Raising a lower bound with batches of operators: 6 electrons in 5 orbitals of methyloxirane with its C2–O bond stretched to 1.80 Å

Methyloxirane (C₃H₆O, SMILES CC1CO1, with its heavy atoms numbered from the left), with its C2–O bond stretched from 1.40 to 1.80 Å. Bond lengths in Å: C2–H8 1.08. We keep 6 electrons in 5 localized RHF/6-31G* orbitals, and freeze the other 26. Filled in the mean field: 1 = s(O), 2 = σ(C2–H8), 3 = p(C2) − p(O). Empty: 4 = σ*(C2–O), 5 = σ*(C2–H8).

Let a_p and b_p remove an up and a down electron from orbital p, and E_pq = a_p†a_q + b_p†b_q. Then H = Σ h_pq E_pq + ½ Σ (pq|rs) (E_pq E_rs − δ_qr E_ps) is defined by these rounded integrals, with h_pq = h_qp and (pq|rs) = (qp|rs) = (rs|pq). Any others are set to zero. That can drop small repulsion integrals, apart from their mean field, which we add to h. With that and the rounding, this H is only a model of the active space. Energies are in millihartree.
h11 = −3382, h22 = −2489, h33 = −2803, h44 = −2232, h55 = −1536, h12 = −2, h13 = −3, h14 = 45, h15 = 2, h23 = −66, h24 = −100, h25 = −135, h34 = 240, h35 = −5, h45 = −67
(11|11) = 856, (11|22) = 233, (11|33) = 617, (11|44) = 429, (11|55) = 229, (22|22) = 715, (22|33) = 293, (22|44) = 450, (22|55) = 653, (33|33) = 601, (33|44) = 464, (33|55) = 287, (44|44) = 569, (44|55) = 444, (55|55) = 651
(13|13) = 86, (14|14) = 40, (23|23) = 8, (24|24) = 33, (25|25) = 158, (34|34) = 112, (35|35) = 5, (45|45) = 26
(11|12) = 5, (11|13) = 7, (11|14) = 19, (11|23) = 6, (11|24) = 24, (11|25) = 22, (11|34) = −175, (11|35) = −7, (11|45) = 16, (22|12) = −9, (22|13) = 14, (22|14) = −27, (22|24) = 4, (22|25) = 12, (22|34) = 91, (22|35) = 11, (22|45) = 4, (33|12) = 2, (33|13) = −4, (33|14) = −3, (33|23) = 10, (33|24) = 27, (33|25) = 42, (33|34) = −108, (33|35) = −2, (33|45) = 17, (44|12) = −2, (44|13) = 17, (44|14) = −31, (44|15) = −2, (44|23) = 11, (44|24) = 19, (44|25) = 106, (44|34) = 34, (44|35) = 4, (44|45) = 8, (55|12) = −8, (55|13) = 13, (55|14) = −26, (55|24) = 2, (55|25) = −8, (55|34) = 88, (55|35) = 10
(12|14) = 2, (12|24) = −2, (12|34) = −3, (13|14) = −53, (13|15) = −3, (13|23) = 4, (13|24) = 3, (13|34) = 7, (13|35) = 2, (13|45) = 2, (14|15) = 2, (14|23) = −2, (14|24) = −2, (14|25) = −8, (14|34) = −13, (14|35) = −2, (15|24) = −2, (15|25) = −3, (15|45) = −2, (23|24) = 15, (23|25) = 4, (23|34) = 3, (23|35) = 5, (23|45) = 11, (24|25) = 2, (24|35) = 10, (24|45) = 25, (25|34) = 32, (25|35) = −3, (25|45) = −4, (34|35) = 7, (34|45) = −3, (35|45) = 10

E₀ is the lowest energy of this finite-basis H for N↑ = 3 up and N↓ = 3 down electrons. Write u_p = a_p†a_p and d_p = b_p†b_p for the occupations. ⟨H⟩ is linear in the moments, the expectation values of normal-ordered products, which make up the reduced density matrices (RDMs). As H is real, we can take the state to be real, so that a product and its adjoint have the same moment. We also average every state over exchanging up and down, so that ⟨d1⟩ = ⟨u1⟩ and so on. Minimizing ⟨H⟩ over all values of the moments that meet a chosen set of necessary conditions is a semidefinite program, and gives a lower bound (the variational 2-RDM method, or bootstrap).

The N-representability conditions that we impose are:
- Sum rules: ⟨(N↑ − 3)X⟩ = ⟨(N↓ − 3)X⟩ = 0, where X is 1, a_p†a_q or b_p†b_q.
- The square O†O has ⟨O†O⟩ ≥ 0 for every real combination O of the operators in a chosen basis, so that their moment matrix ⟨A†B⟩ is positive semidefinite. It has a block for each way of changing N↑ and N↓, up to exchanging them: a†a (with b†b and 1), a†b, aa, ba, a†a†, a†b†, a and a†. Complete blocks give the P (pair), Q (hole pair) and G (particle–hole) conditions.

For a cubic operator O, the three-body terms cancel in the anticommutator {O†, O} = O†O + OO†, which we take as its square. So ⟨{O†, O}⟩ ≥ 0 is one more condition on the same moments (Erdahl). Cubic operators in the basis get blocks of their own, with entries ⟨{A†, B}⟩. The blocks are a†aa (with b†ba) and b†aa, which if complete give the T2 condition, and aaa and baa, which give T1.

This H is small enough to diagonalize, so we do that first. To make a trial state, we take the main kets of the exact lowest state, and optimize and round their amplitudes. This trial state, which we don't normalize, gives an upper bound. In its kets, pq creates the singlet pair a_p†b_q† + a_q†b_p†, and pp creates a_p†b_p†.
ψ = 1000|11 22 33⟩ − 115|11 22 44⟩ − 86|11 33 55⟩ + 33|11 22 34⟩ − 22|11 25 34⟩ − 19|11 33 44⟩ − 15|22 33 44⟩ − 12|11 24 35⟩ + 10|11 44 55⟩ + 7|11 25 44⟩ − 5|11 22 45⟩ − 4|11 23 44⟩ − 4|11 23 55⟩ − 4|11 24 33⟩ − 4|11 25 33⟩ − 3|11 34 55⟩ + 3|14 25 33⟩ − 2|12 33 44⟩ − 2|12 33 55⟩ − 2|13 22 44⟩ + |14 22 35⟩ + |25 33 44⟩ + |33 44 55⟩
Its energy is U ≈ −10821.906, and its correlation energy, counted from its first ket, is 30. The orbitals hold 2.00, 1.98, 1.97, 0.03 and 0.02 electrons. By the gap we mean U minus the lower bound, and by a gain or loss a rise or fall of the lower bound. We also use E₀ to judge our progress and decide when to stop.

We start with every linear and quadratic operator in the basis. The bound is then −10823.295.

For a large molecule, one solve for each operator is too slow, so here we add batches of up to 4. A candidate is an operator or small group that would give its block a negative eigenvalue at the minimizer, and its square is that of the lowest eigenvector. In each round we shortlist up to 80 candidates, by cheap estimates that use ψ. Choices are made before rounding, and ties or very near ties are broken arbitrarily. Gains, losses and computed bounds follow from the rounded gaps, so a very small gain or loss shows as zero. Moments, matrix entries, weights and other diagnostics are each rounded from unrounded values, so they can disagree in the last digits, or show as zero when small. Numbers are computed in floating point unless they are called proved. Proved bounds are rounded outwards, and the windows between them come from the printed numbers, as do percentages. By the minimizer we mean the optimal moments, taken near their analytic centre if they aren't unique.

If a square averages to −v at the minimizer, forcing it up to zero should raise the bound by about kv²/2, where k is its stiffness. A new operator often gains more than that, since it allows other squares too. One extra solve gives the stiffness of every square: 1/k = gᵀ(∇²Φ)⁻¹g, where g is the gradient of that average with respect to the independent moments, and Φ = −μ Σ log det is the interior-point solver's barrier, summed over the blocks and scalar inequalities, at the central path's point with μ = gap/200.

Candidates can overlap, if they push the minimizer the same way. With C_ij = g_iᵀ(∇²Φ)⁻¹g_j, the overlap of two is C_ij/√(C_ii C_jj), and a batch's joint estimate is the maximum of w·v − wᵀCw/2 over weights w ≥ 0. We fill batches in several ways: by violation per operator, by estimate per operator, by whatever adds most to the joint estimate per operator, and by estimate within each of the two most promising blocks, if that gives a full batch that is new. We then solve again for each batch and keep the best. The gains of single candidates and pairs are shown only for comparison, and the pairs are mostly those with the lowest and highest overlaps.

The dual solution is a certificate: it writes ⟨H⟩ as the bound plus nonnegative terms, such as weighted squares. A term's slack is its value in ψ, so the slacks add up to the gap and show where the bound, or ψ, falls short. In a tight certificate, an operator's square can therefore have a large weight only if the operator nearly annihilates ψ. A certificate's split into squares isn't unique, so squares that we quote in different places can come from different splits.

Round 1. The gap is 1.389.
Terms with most slack, taking at most one from each block: the square of u5 + d5 + 0.97 u2 − 1.91 + … with weight 53 has 0.45.
The candidates in any of the batches:
add | lowest eigenvector of the enlarged matrix | eigenvalue −v | eigenvector's square in ψ | k | kv²/2 | gain
a5†a4a2, b2†b3a2, b2†b3a5, b5†b4a2 | b2†b3a2 + 0.2 b5†b4a2 + 0.2 a5†a4a2 − 0.1 b2†b3a5 | −0.0015 | 0.00034 | 370000 | 0.42 | 0.419
b2†a5a2, b3†a4a2 | b2†a5a2 − 0.2 b3†a4a2 | −0.00085 | 0.00020 | 590000 | 0.21 | 0.254
b2†a5a4, b4†a5a2 | b4†a5a2 − 0.03 b2†a5a4 | −0.00047 | 0.000083 | 1500000 | 0.17 | 0.234
b2a5a2, b4a5a4 | b2a5a2 + 0.03 b4a5a4 | −0.00041 | 0.000070 | 2200000 | 0.18 | 0.263
b4a5a2, b5a5a3 | b4a5a2 + 0.2 b5a5a3 | −0.00076 | 0.00019 | 580000 | 0.17 | 0.228
Some pairs of them:
one | other | overlap | gain from both
b2†a5a2, b3†a4a2 | b4a5a2, b5a5a3 | 0.89 | 0.265
b2†a5a4, b4†a5a2 | b2a5a2, b4a5a4 | 0.62 | 0.300
b2†a5a4, b4†a5a2 | b4a5a2, b5a5a3 | −0.28 | 0.693
The batches:
filled by | candidates | sum of estimates | joint estimate | gain
most violated | b2†a5a2, b3†a4a2; b4a5a2, b5a5a3 | 0.38 | 0.21 | 0.265
highest estimates | b2†a5a2, b3†a4a2; b2a5a2, b4a5a4 | 0.39 | 0.46 | 0.720
best joint estimate | b2†a5a2, b3†a4a2; b2a5a2, b4a5a4 | 0.39 | 0.46 | 0.720
block a†aa only | a5†a4a2, b2†b3a2, b2†b3a5, b5†b4a2 | 0.42 | 0.42 | 0.419
block b†aa only | b2†a5a2, b3†a4a2; b2†a5a4, b4†a5a2 | 0.38 | 0.37 | 0.407
We keep b2†a5a2, b3†a4a2, b2a5a2 and b4a5a4. Since b3†a4a2 puts an electron into the nearly full p(C2) − p(O), and its adjoint puts an electron into the nearly full σ(C2–H8), both nearly annihilate ψ, and its square averages to only 0.020 there. The new certificate has b3†a4a2 in the square of b2†a5a2 − 0.12 b3†a4a2, with weight 809.

Round 2. The gap is 0.669.
Terms with most slack: the square of u5 + d5 + 0.95 u2 − 1.92 + … with weight 86 has 0.18; the square of a2†b2 − 0.67 a4†b4 + 0.52 a5†b5 + 0.37 a2†b5 + … with weight 49 has 0.05; the square of b2†a5a2 − 0.12 b3†a4a2 with weight 809 has 0.05.
The candidates in any of the batches:
add | eigenvector | −v | in ψ | k | kv²/2 | gain
b2†a4a3 | 0.8 b2†a5a2 − 0.5 b2†a4a3 − 0.2 b3†a4a2 | −0.00015 | 0.000061 | 720000 | 0.008 | 0.029
b2†a5a4 | b2†a5a2 − 0.1 b3†a4a2 − 0.011 b2†a5a4 | −0.00012 | 0.00010 | 2200000 | 0.016 | 0.034
b4†a4a3 | 0.9 b2†a5a2 + 0.4 b4†a4a3 − 0.1 b3†a4a2 | −0.000086 | 0.000085 | 3700000 | 0.014 | 0.032
b5†a3a2 | b2†a5a2 − 0.1 b3†a4a2 + 0.006 b5†a3a2 | −0.000040 | 0.000049 | 25000000 | 0.020 | 0.025
b5†a4a2 | b2†a5a2 − 0.1 b3†a4a2 + 0.06 b5†a4a2 | −0.000072 | 0.000083 | 6800000 | 0.018 | 0.031
b2a4a2 | b2a5a2 − 0.06 b2a4a2 + … | −0.000081 | 0.000056 | 6800000 | 0.022 | 0.044
b2a4a2, b2a5a3 | 0.8 b2a5a3 − 0.6 b2a5a2 + 0.2 b2a4a2 + … | −0.00046 | 0.00022 | 220000 | 0.023 | 0.073
b5a5a2 | 0.8 b2a5a2 − 0.5 b5a5a2 + … | −0.000069 | 0.00015 | 4000000 | 0.010 | 0.023
b3a4a3 | 0.9 b2a5a2 − 0.4 b3a4a3 + 0.03 b4a5a4 | −0.000092 | 0.000082 | 6300000 | 0.027 | 0.058
b2a5a4 | 0.7 b2a5a4 − 0.7 b2a5a2 + … | −0.00029 | 0.00019 | 240000 | 0.010 | 0.015
Some pairs of them:
one | other | overlap | gain from both
b2†a5a4 | b4†a4a3 | 0.82 | 0.037
b2†a5a4 | b5†a4a2 | 0.80 | 0.038
b2†a5a4 | b5a5a2 | −0.20 | 0.061
b5†a3a2 | b2a5a4 | −0.01 | 0.040
The batches:
filled by | candidates | sum of estimates | joint estimate | gain
most violated | b2a5a4; b2a4a2, b2a5a3; b2†a4a3 | 0.041 | 0.056 | 0.138
highest estimates | b3a4a3; b2a4a2; b5†a3a2; b5†a4a2 | 0.087 | 0.060 | 0.108
best joint estimate | b3a4a3; b2†a5a4; b5†a3a2; b2a5a4 | 0.073 | 0.073 | 0.129
block baa only | b3a4a3; b2a4a2; b2a5a4; b5a5a2 | 0.069 | 0.047 | 0.086
block b†aa only | b5†a3a2; b5†a4a2; b2†a5a4; b4†a4a3 | 0.068 | 0.036 | 0.061
We keep b2†a4a3, b2a4a2, b2a5a3 and b2a5a4. Since b2†a4a3 puts an electron into the nearly full σ(C2–H8), and its adjoint puts an electron into the nearly full p(C2) − p(O), both nearly annihilate ψ, and its square averages to only 0.0004 there. The new certificate has b2†a4a3 in the square of b2†a5a2 − 0.2 b2†a4a3 − 0.15 b3†a4a2, with weight 683.

Round 3. The gap is 0.531.
The candidates in any of the batches:
add | eigenvector | −v | in ψ | k | kv²/2 | gain
b2†a4a2, b2†a5a3, b5†a4a2 | b2†a4a2 + 0.2 b2†a5a3 − 0.2 b2†a4a3 − 0.1 b5†a4a2 + … | −0.00030 | 0.000077 | 1200000 | 0.054 | 0.064
b5†a3a2 | b2†a5a2 − 0.2 b2†a4a3 − 0.1 b3†a4a2 + 0.006 b5†a3a2 | −0.000032 | 0.000040 | 29000000 | 0.015 | 0.017
b5†a5a2 | b2†a5a2 − 0.2 b2†a4a3 − 0.1 b3†a4a2 + 0.1 b5†a5a2 | −0.0000091 | 0.000065 | 31000000 | 0.001 | 0.003
b2a3a2 | 0.8 b2a5a3 + 0.6 b2a5a4 + 0.1 b2a4a2 − 0.014 b2a3a2 + … | −0.00018 | 0.00021 | 2600000 | 0.042 | 0.022
b5a4a2 | 0.7 b2a5a3 + 0.5 b2a5a4 + 0.5 b5a4a2 + 0.2 b2a4a2 + … | −0.00039 | 0.000061 | 2200000 | 0.17 | 0.107
b4a5a2 | 0.6 b4a5a2 + 0.6 b2a5a3 + 0.5 b2a5a4 − 0.2 b2a5a2 + … | −0.00056 | 0.000080 | 350000 | 0.055 | 0.047
b5a5a3 | 0.8 b2a5a3 + 0.6 b2a5a4 − 0.1 b5a5a3 + 0.1 b2a4a2 + … | −0.00044 | 0.000073 | 1500000 | 0.15 | 0.086
Some pairs of them:
one | other | overlap | gain from both
b2†a4a2, b2†a5a3, b5†a4a2 | b5†a5a2 | −0.04 | 0.068
b5†a5a2 | b4a5a2 | −0.31 | 0.056
b2a3a2 | b5a5a3 | 0.69 | 0.086
b5a4a2 | b5a5a3 | 0.86 | 0.115
The batches:
filled by | candidates | sum of estimates | joint estimate | gain
most violated | b4a5a2; b5a5a3; b5a4a2; b2a3a2 | 0.417 | 0.20 | 0.147
highest estimates | b5a4a2; b5a5a3; b4a5a2; b2a3a2 | 0.417 | 0.20 | 0.147
best joint estimate | b5a4a2; b4a5a2; b5a5a3; b5†a5a2 | 0.376 | 0.21 | 0.157
block b†aa only | b2†a4a2, b2†a5a3, b5†a4a2; b5†a3a2 | 0.069 | 0.066 | 0.099
We keep b5†a5a2, b5a4a2, b4a5a2 and b5a5a3.

Round 4. The gap is 0.374.
The candidates in any of the batches:
add | eigenvector | −v | in ψ | k | kv²/2 | gain
b2†a5a4 | b2†a5a2 − 0.2 b2†a4a3 + 0.2 b5†a5a2 − 0.007 b2†a5a4 + … | −0.000046 | 0.000063 | 8000000 | 0.008 | 0.015
b4†a5a2 | 0.9 b2†a5a2 − 0.4 b4†a5a2 − 0.2 b2†a4a3 + 0.1 b5†a5a2 + … | −0.000059 | 0.000061 | 4300000 | 0.007 | 0.016
b4†a5a3 | 0.8 b2†a5a2 + 0.5 b5†a5a2 − 0.2 b2†a4a3 − 0.07 b4†a5a3 + … | −0.000037 | 0.000053 | 9300000 | 0.006 | 0.011
b5†a3a2 | b2†a5a2 − 0.2 b2†a4a3 − 0.1 b3†a4a2 + 0.006 b5†a3a2 + … | −0.000030 | 0.000046 | 28000000 | 0.013 | 0.016
b5a5a1 | 0.8 b5a4a2 − 0.3 b2a5a4 + 0.3 b4a5a2 − 0.08 b5a5a1 + … | −0.000043 | 0.00010 | 10000000 | 0.009 | 0.014
b3a3a2 | 0.8 b5a4a2 + 0.6 b4a5a2 + 0.2 b5a5a3 + 0.012 b3a3a2 + … | −0.00012 | 0.000071 | 2500000 | 0.018 | 0.023
b4a3a2 | 0.6 b4a5a2 + 0.6 b5a4a2 + 0.4 b2a5a2 + 0.3 b4a3a2 + … | −0.00011 | 0.000087 | 540000 | 0.003 | 0.009
b5a3a2 | 0.7 b5a3a2 + 0.6 b5a4a2 + 0.3 b4a5a2 + 0.2 b5a5a3 + … | −0.00019 | 0.000065 | 710000 | 0.013 | 0.028
b3a5a2 | 0.7 b3a5a2 + 0.4 b4a5a2 + 0.4 b2a5a3 + 0.3 b5a4a2 + … | −0.00022 | 0.00010 | 370000 | 0.009 | 0.022
b3a5a3 | 0.9 b2a5a3 − 0.3 b2a5a4 + 0.2 b2a4a2 − 0.09 b3a5a3 + … | −0.000060 | 0.000065 | 6500000 | 0.012 | 0.015
b5a5a4 | 0.9 b2a5a2 + 0.3 b2a5a3 + 0.2 b4a5a2 + 0.01 b5a5a4 + … | −0.000061 | 0.000021 | 15000000 | 0.028 | 0.036
Some pairs of them:
one | other | overlap | gain from both
b2†a5a4 | b4†a5a2 | 0.77 | 0.017
b4†a5a3 | b5a5a1 | −0.16 | 0.027
b4†a5a3 | b5a5a4 | −0.09 | 0.050
b5a3a2 | b3a5a2 | 0.59 | 0.032
The batches:
filled by | candidates | sum of estimates | joint estimate | gain
most violated | b3a5a2; b5a3a2; b3a3a2; b4a3a2 | 0.043 | 0.032 | 0.077
highest estimates | b5a5a4; b3a3a2; b5†a3a2; b5a3a2 | 0.072 | 0.063 | 0.110
best joint estimate | b5a5a4; b5†a3a2; b5a3a2; b5a5a1 | 0.063 | 0.075 | 0.101
block baa only | b5a5a4; b3a3a2; b5a3a2; b3a5a3 | 0.071 | 0.053 | 0.110
block b†aa only | b5†a3a2; b2†a5a4; b4†a5a2; b4†a5a3 | 0.034 | 0.024 | 0.046
We keep b5†a3a2, b3a3a2, b5a3a2 and b5a5a4. The new certificate has b5†a3a2 in the square of b2†a5a2 − 0.18 b2†a4a3 − 0.14 b3†a4a2 + 0.004 b5†a3a2 + …, with weight 408, and its cross terms with b5†a3a2 supply −3.6 of the coefficient −12 of ⟨a2†b3†b5a5⟩ in ⟨H⟩.

Round 5. The gap is 0.264.
Slack in each block or other part of the certificate, leaving out any that rounds to zero: a†a 0.135, a†b 0.024, ba 0.011, a†a† 0.013, a†b† 0.015, b†aa 0.018, baa 0.048.
Terms with most slack: the square of a3†a4 + b3†b4 + 0.55 a2†a5 + 0.55 b2†b5 + … with weight 193 has 0.06; the square of b2a5a4 − 0.62 b2a5a2 − 0.59 b5a3a2 + 0.53 b2a5a3 + … with weight 266 has 0.030; the square of b2†a5a2 − 0.18 b2†a4a3 − 0.14 b3†a4a2 + 0.11 b5†a5a2 + … with weight 408 has 0.018.
The candidates in any of the batches:
add | eigenvector | −v | in ψ | k | kv²/2 | gain
b2†a5a3 | b2†a5a2 − 0.1 b3†a4a2 + 0.1 b5†a5a2 + 0.05 b2†a5a3 + … | −0.000035 | 0.000029 | 19000000 | 0.012 | 0.015
b2†a5a4 | b2†a5a2 − 0.2 b2†a4a3 − 0.1 b3†a4a2 − 0.005 b2†a5a4 + … | −0.000028 | 0.000031 | 17000000 | 0.007 | 0.010
b4†a4a3 | b2†a5a2 + 0.2 b4†a4a3 − 0.1 b3†a4a2 − 0.1 b2†a4a3 + … | −0.000017 | 0.000035 | 31000000 | 0.004 | 0.007
b4†a5a3 | 0.8 b2†a5a2 + 0.5 b5†a5a2 − 0.1 b2†a4a3 − 0.07 b4†a5a3 + … | −0.000030 | 0.000037 | 12000000 | 0.005 | 0.008
b2a2a1 | 0.7 b5a4a2 + 0.6 b4a5a2 − 0.3 b2a5a4 + 0.007 b2a2a1 + … | −0.000040 | 0.000043 | 14000000 | 0.011 | 0.015
b5a5a1 | 0.7 b5a4a2 + 0.5 b4a5a2 − 0.3 b2a5a4 − 0.09 b5a5a1 + … | −0.000061 | 0.000052 | 7900000 | 0.015 | 0.021
b4a3a2 | 0.7 b2a5a2 + 0.5 b4a3a2 + 0.3 b4a5a2 − 0.3 b5a4a2 + … | −0.00011 | 0.000089 | 320000 | 0.002 | 0.006
b3a5a2 | 0.7 b3a5a2 + 0.6 b2a5a3 + 0.2 b2a4a2 + 0.2 b4a5a2 + … | −0.000085 | 0.000079 | 270000 | 0.001 | 0.007
b5a5a2 | 0.5 b5a3a2 + 0.4 b5a4a2 + 0.4 b5a5a2 − 0.4 b2a5a2 + … | −0.000063 | 0.000059 | 1100000 | 0.002 | 0.013
b3a4a3 | 0.7 b5a3a2 − 0.6 b2a5a3 − 0.4 b3a4a3 − 0.1 b2a4a2 + … | −0.000082 | 0.00010 | 240000 | 0.001 | 0.002
b4a4a3 | 0.6 b2a5a4 − 0.6 b5a4a2 − 0.4 b4a4a3 + 0.3 b2a5a3 + … | −0.000087 | 0.000090 | 260000 | 0.001 | 0.003
b3a5a4 | 0.5 b2a5a2 + 0.5 b3a5a4 − 0.4 b2a5a3 + 0.4 b2a5a4 + … | −0.000076 | 0.000054 | 810000 | 0.002 | 0.007
Some pairs of them:
one | other | overlap | gain from both
b4†a5a3 | b2a2a1 | −0.24 | 0.026
b2a2a1 | b5a5a1 | 0.94 | 0.028
b3a5a2 | b3a5a4 | 0.30 | 0.014
b3a4a3 | b4a4a3 | 0.98 | 0.003
The batches:
filled by | candidates | sum of estimates | joint estimate | gain
most violated | b4a3a2; b4a4a3; b3a5a2; b3a4a3 | 0.005 | 0.002 | 0.011
highest estimates | b5a5a1; b2†a5a3; b2a2a1; b2†a5a4 | 0.045 | 0.031 | 0.048
best joint estimate | b5a5a1; b4†a5a3; b2†a5a3; b2†a5a4 | 0.039 | 0.040 | 0.055
block b†aa only | b2†a5a3; b2†a5a4; b4†a5a3; b4†a4a3 | 0.028 | 0.021 | 0.036
block baa only | b5a5a1; b2a2a1; b3a5a4; b5a5a2 | 0.030 | 0.019 | 0.049
We keep b2†a5a3, b2†a5a4, b4†a5a3 and b5a5a1.

Round 6. The gap is 0.209.
The candidates in any of the batches:
add | eigenvector | −v | in ψ | k | kv²/2 | gain
b1†a4a2 | b2†a5a2 + 0.2 b5†a5a2 − 0.1 b3†a4a2 + 0.04 b1†a4a2 + … | −0.000010 | 0.000023 | 51000000 | 0.003 | 0.005
b3†a3a2, b3†a5a2 | 0.7 b3†a5a2 + 0.5 b3†a3a2 − 0.4 b5†a5a2 − 0.2 b2†a5a2 + … | −0.00013 | 0.000039 | 200000 | 0.002 | 0.005
b4†a2a1 | b2†a5a2 + 0.3 b5†a5a2 − 0.1 b3†a4a2 − 0.003 b4†a2a1 + … | −0.0000068 | 0.000021 | 87000000 | 0.002 | 0.004
b4†a3a2 | b2†a5a2 + 0.2 b5†a5a2 − 0.1 b3†a4a2 + 0.006 b4†a3a2 + … | −0.0000066 | 0.000010 | 46000000 | 0.001 | 0.003
b5†a2a1 | b2†a5a2 + 0.3 b5†a5a2 − 0.1 b3†a4a2 − 0.002 b5†a2a1 + … | −0.0000043 | 0.000010 | 160000000 | 0.001 | 0.003
b2a2a1 | 0.6 b5a4a2 − 0.5 b5a5a1 + 0.5 b4a5a2 − 0.04 b2a2a1 + … | −0.000042 | 0.000069 | 2900000 | 0.003 | 0.007
b2a3a1 | 0.8 b2a5a4 − 0.5 b5a4a2 + 0.2 b2a5a3 − 0.002 b2a3a1 + … | −0.0000044 | 0.000028 | 150000000 | 0.001 | 0.003
b3a5a3 | 0.7 b2a5a3 + 0.4 b5a4a2 + 0.3 b2a5a2 − 0.05 b3a5a3 + … | −0.000014 | 0.000013 | 15000000 | 0.001 | 0.005
b3a5a4 | 0.6 b2a5a2 + 0.5 b3a5a4 + 0.4 b2a5a4 − 0.4 b2a5a3 + … | −0.000048 | 0.000049 | 1000000 | 0.001 | 0.005
Some pairs of them:
one | other | overlap | gain from both
b1†a4a2 | b4†a2a1 | 0.97 | 0.006
b4†a2a1 | b3a5a4 | 0.00 | 0.008
b4†a3a2 | b5†a2a1 | 0.42 | 0.006
b2a2a1 | b3a5a4 | −0.15 | 0.011
The batches:
filled by | candidates | sum of estimates | joint estimate | gain
most violated | b3†a3a2, b3†a5a2; b3a5a4; b2a2a1 | 0.006 | 0.006 | 0.019
highest estimates | b1†a4a2; b2a2a1; b4†a2a1; b5†a2a1 | 0.009 | 0.005 | 0.013
best joint estimate | b1†a4a2; b3a5a3; b2a2a1; b2a3a1 | 0.008 | 0.007 | 0.018
block baa only | b2a2a1; b3a5a3; b2a3a1; b3a5a4 | 0.006 | 0.007 | 0.021
block b†aa only | b1†a4a2; b4†a2a1; b5†a2a1; b4†a3a2 | 0.007 | 0.003 | 0.012
We keep b2a2a1, b2a3a1, b3a5a3 and b3a5a4. To see why b5a5a1 and b2a2a1 go together, note that b5a5a1|11 33 55⟩ = b2a2a1|11 22 33⟩. These kets have amplitudes −86 and 1000 in ψ, so they cancel in b5a5a1 + 0.086 b2a2a1. Its square averages to 0.00026 in ψ, against 0.0076 for b5a5a1 alone.

Round 7. The gap is 0.188.
Terms with most slack: the square of a3†a4 + b3†b4 + 0.51 a2†a5 − 0.55 + … with weight 195 has 0.061; the square of b5a4a2 − 0.99 b2a5a4 − 0.31 b5a5a1 + 0.29 b5a5a3 + … with weight 371 has 0.020.
The candidates in any of the batches:
add | eigenvector | −v | in ψ | k | kv²/2 | gain
b1†a4a2 | 0.9 b2†a5a2 + 0.3 b5†a5a2 − 0.1 b3†a4a2 + 0.03 b1†a4a2 + … | −0.0000052 | 0.000020 | 91000000 | 0.001 | 0.002
b3†a3a2 | 0.7 b2†a5a2 − 0.5 b3†a3a2 + 0.4 b2†a4a3 + 0.3 b5†a5a2 + … | −0.000059 | 0.000017 | 1200000 | 0.002 | 0.005
b3†a3a2, b3†a5a2 | 0.7 b3†a5a2 + 0.6 b3†a3a2 − 0.3 b5†a5a2 − 0.2 b2†a4a3 + … | −0.00017 | 0.000034 | 230000 | 0.003 | 0.007
b4†a3a2 | 0.9 b2†a5a2 + 0.3 b2†a4a3 + 0.2 b5†a5a2 + 0.01 b4†a3a2 + … | −0.000011 | 0.000010 | 19000000 | 0.001 | 0.003
b5†a2a1 | 0.9 b2†a5a2 + 0.3 b5†a5a2 − 0.1 b3†a4a2 − 0.002 b5†a2a1 + … | −0.0000041 | 0.000012 | 150000000 | 0.001 | 0.002
b3a2a1 | 0.8 b5a4a2 − 0.3 b5a5a1 + 0.3 b2a5a3 + 0.003 b3a2a1 + … | −0.0000073 | 0.000029 | 64000000 | 0.002 | 0.003
b4a4a2 | 0.9 b3a5a4 − 0.2 b2a5a3 + 0.2 b5a3a2 + 0.1 b4a4a2 + … | −0.000038 | 0.000022 | 2600000 | 0.002 | 0.002
b3a5a2 | 0.7 b3a5a2 + 0.3 b5a3a2 − 0.3 b3a5a4 + 0.3 b4a5a2 + … | −0.000071 | 0.000022 | 770000 | 0.002 | 0.006
b5a5a2 | 0.6 b3a5a4 + 0.5 b5a3a2 + 0.5 b5a5a2 + 0.2 b5a4a2 + … | −0.00011 | 0.000025 | 500000 | 0.003 | 0.005
Some pairs of them:
one | other | overlap | gain from both
b1†a4a2 | b5†a2a1 | 0.42 | 0.005
b1†a4a2 | b4a4a2 | −0.12 | 0.005
b4†a3a2 | b5†a2a1 | 0.41 | 0.006
b3a5a2 | b5a5a2 | 0.12 | 0.012
The batches:
filled by | candidates | sum of estimates | joint estimate | gain
most violated | b5a5a2; b3†a3a2, b3†a5a2; b3a5a2 | 0.008 | 0.006 | 0.015
highest estimates | b5a5a2; b3†a3a2; b3a5a2; b4a4a2 | 0.009 | 0.007 | 0.021
best joint estimate | b5a5a2; b3†a3a2; b3a2a1; b5†a2a1 | 0.008 | 0.009 | 0.016
block baa only | b5a5a2; b3a5a2; b4a4a2; b3a2a1 | 0.009 | 0.007 | 0.024
block b†aa only | b3†a3a2; b5†a2a1; b1†a4a2; b4†a3a2 | 0.005 | 0.004 | 0.030
We keep b1†a4a2, b3†a3a2, b4†a3a2 and b5†a2a1.

Round 8. The gap is 0.158.
Slack by part: a†a 0.061, a†b 0.017, ba 0.011, a†a† 0.002, a†b† 0.024, b†aa 0.011, baa 0.032.
The candidates in any of the batches:
add | eigenvector | −v | in ψ | k | kv²/2 | gain
b3†a5a2 | 0.7 b3†a5a2 + 0.6 b3†a3a2 − 0.4 b5†a5a2 − 0.1 b2†a5a2 + … | −0.00012 | 0.000011 | 200000 | 0.001 | 0.002
b3†a5a4 | 0.8 b3†a3a2 + 0.5 b2†a5a2 + 0.2 b5†a5a2 + 0.004 b3†a5a4 + … | −0.0000058 | 0.0000075 | 160000000 | 0.003 | 0.002
b4†a4a2 | 0.6 b4†a4a2 − 0.6 b3†a3a2 − 0.5 b2†a5a2 + 0.2 b5†a5a2 + … | −0.000029 | 0.000029 | 3900000 | 0.002 | 0.003
b4†a5a4 | 0.9 b3†a3a2 − 0.2 b2†a5a2 + 0.1 b4†a5a4 + 0.1 b2†a4a3 + … | −0.0000047 | 0.000010 | 100000000 | 0.001 | 0.001
b3a2a1 | 0.8 b5a4a2 − 0.5 b2a5a4 − 0.2 b5a5a1 + 0.003 b3a2a1 + … | −0.0000056 | 0.000019 | 110000000 | 0.002 | 0.003
b3a5a2 | 0.7 b3a5a2 + 0.5 b4a5a2 − 0.4 b2a5a4 + 0.3 b5a4a2 + … | −0.000041 | 0.000016 | 1800000 | 0.002 | 0.003
b5a5a2 | 0.6 b5a3a2 + 0.5 b3a5a4 + 0.5 b5a5a2 + 0.3 b5a4a2 + … | −0.000090 | 0.000031 | 480000 | 0.002 | 0.003
b3a4a3 | 0.5 b2a5a4 − 0.5 b5a4a2 + 0.4 b2a5a3 + 0.4 b3a4a3 + … | −0.000045 | 0.000056 | 1300000 | 0.001 | 0.003
Some pairs of them:
one | other | overlap | gain from both
b3†a5a2 | b3a5a2 | 0.13 | 0.004
b3†a5a2 | b5a5a2 | 0.46 | 0.004
b3†a5a2 | b3a4a3 | 0.45 | 0.004
b4†a4a2 | b3a4a3 | −0.07 | 0.008
The batches:
filled by | candidates | sum of estimates | joint estimate | gain
most violated | b3†a5a2; b5a5a2; b3a4a3; b3a5a2 | 0.006 | 0.004 | 0.010
highest estimates | b3†a5a4; b5a5a2; b3a2a1; b4†a4a2 | 0.009 | 0.008 | 0.015
best joint estimate | b3†a5a4; b5a5a2; b4†a4a2; b3a2a1 | 0.009 | 0.008 | 0.015
block b†aa only | b3†a5a4; b4†a4a2; b3†a5a2; b4†a5a4 | 0.007 | 0.006 | 0.015
block baa only | b5a5a2; b3a2a1; b3a5a2; b3a4a3 | 0.007 | 0.005 | 0.013
We keep b3†a5a4, b4†a4a2, b3a2a1 and b5a5a2.

With 32 operators added, the bound is −10822.049 and the gap is 0.143. We stop here to keep the program small.

To judge what completing one block would gain, we can add up kv²/2 over the negative eigenvectors that it would have at the last minimizer:
block | lowest eigenvalue | Σ kv²/2 | gain
a†aa | −0.00058 | 0.17 | 0.114
b†aa | −0.00016 | 0.017 | 0.055
aaa | 0 | 0 | 0.000
baa | −0.00014 | 0.013 | 0.042
Completing every cubic block would leave a gap of 0.029.

Call an orbital full if it holds over 1.5 electrons in ψ, empty if under 0.5, and otherwise half-full. This is what the bound loses when a whole class of operators is taken out of the basis, leaving aside the constant and any linear operators:
takes electrons from | puts them into | operators | loss
empty, full | full | 5 | 0.042
empty, empty | full | 2 | 0.013
full, full | full | 1 | 0.026
full, full | empty | 3 | 0.046
empty, full | empty | 3 | 0.033
full, full, full | – | 4 | 0.024
empty, empty, full | – | 7 | 0.197
empty, full, full | – | 5 | 0.322
empty, empty, empty | – | 2 | 0.075

The sum-of-squares certificate for the conditions that we chose, rounded to rational numbers and verified in exact arithmetic, proves E₀ ≥ −10822.049. These are some of its main squares:
weight | operator | slack
451 | a3†b3† + 0.26 a1†b1† − 0.16 a3†b4† − 0.16 a4†b3† + … | 0.006
1011 | b2a5a2 − 0.07 b5a3a2 − 0.06 b5a5a2 − 0.04 b3a5a4 + … | 0.007
618 | b2†a5a2 + 0.22 b5†a5a2 − 0.13 b3†a4a2 − 0.05 b4†a5a3 + … | 0.006
444 | b2a5a4 − 0.46 b5a4a2 + 0.29 b2a5a3 + 0.28 b5a5a1 + … | 0.011
348 | b5a4a2 + 0.94 b2a5a3 + 0.42 b5a3a2 + 0.23 b2a4a2 + … | 0.009
342 | b3†a3a2 − 0.34 b4†a4a2 − 0.18 b4†a5a3 + 0.17 b2†a4a3 + … | 0.005

With the trial state, we have proved −10822.049 ≤ E₀ ≤ −10821.905, a window of 0.144, or 0.48% of ψ's correlation energy. Our earlier diagonalization gave E₀ ≈ −10821.935, so the lower bound is off by 0.114 and the upper by 0.030.